Slicing a valley into transverse oscillators

A particle in two dimensions has H = −∇² + V with V = (x² + 4)²(y − x)² (ħ²/2m = 1). E₀ is its lowest energy. Bound E₀ from below by solving for y at fixed x, and from above by a trial state.

Bounds are rounded outwards (lower ones down, upper ones up). Gaps and percentages come from the rounded numbers as printed.

At fixed x the y oscillator has energy at least x² + 4. So E₀ is at least the lowest level of a particle on the line, for which now V = x² + 4. That confines, though the valley's floor is flat. Its ground state is even, so work on x > 0. For real W(x), integrating ‖ψ′ + Wψ‖² by parts gives H = A†A + U, with A = d/dx + W and U = V + W′ − W² (W(0) = 0 leaves no boundary term). As A†A ≥ 0, E₀ ≥ inf U, and a number lies under U if the difference can be written with no negative term.

With W = ax, U = (1 − a²)x² + a + 4, and inf U is largest near a = 1.00. For W = x,
  W′ = 1 and W² = x²
  U = 5
so E₀ ≥ 5.

Upper bound, in the plane. Under ψ², let x and y − κx be independent Gaussians with variances α and β, and means 0. The Gaussian has ⟨H⟩ = 1/(4α) + 1/(4β) + κ²/(4β) + β(3α² + 8α + 16) + (1 − κ)²(15α³ + 24α² + 16α), and α = 3/10, β = 3/20 and κ = 4/5 give E₀ ≤ 5/6 + 5/3 + 16/15 + 5601/2000 + 1473/5000 < 6.662.

So 5.000 ≤ E₀ ≤ 6.662, a gap of 25% of the zero-point energy. Numerically (uncertified) E₀ ≈ 6.6274. On the same scale the lower bound misses it by 25%, and the upper by 0.52%. The problem on the line has its level near 5.0000, so slicing causes 100% of the best lower bound's miss.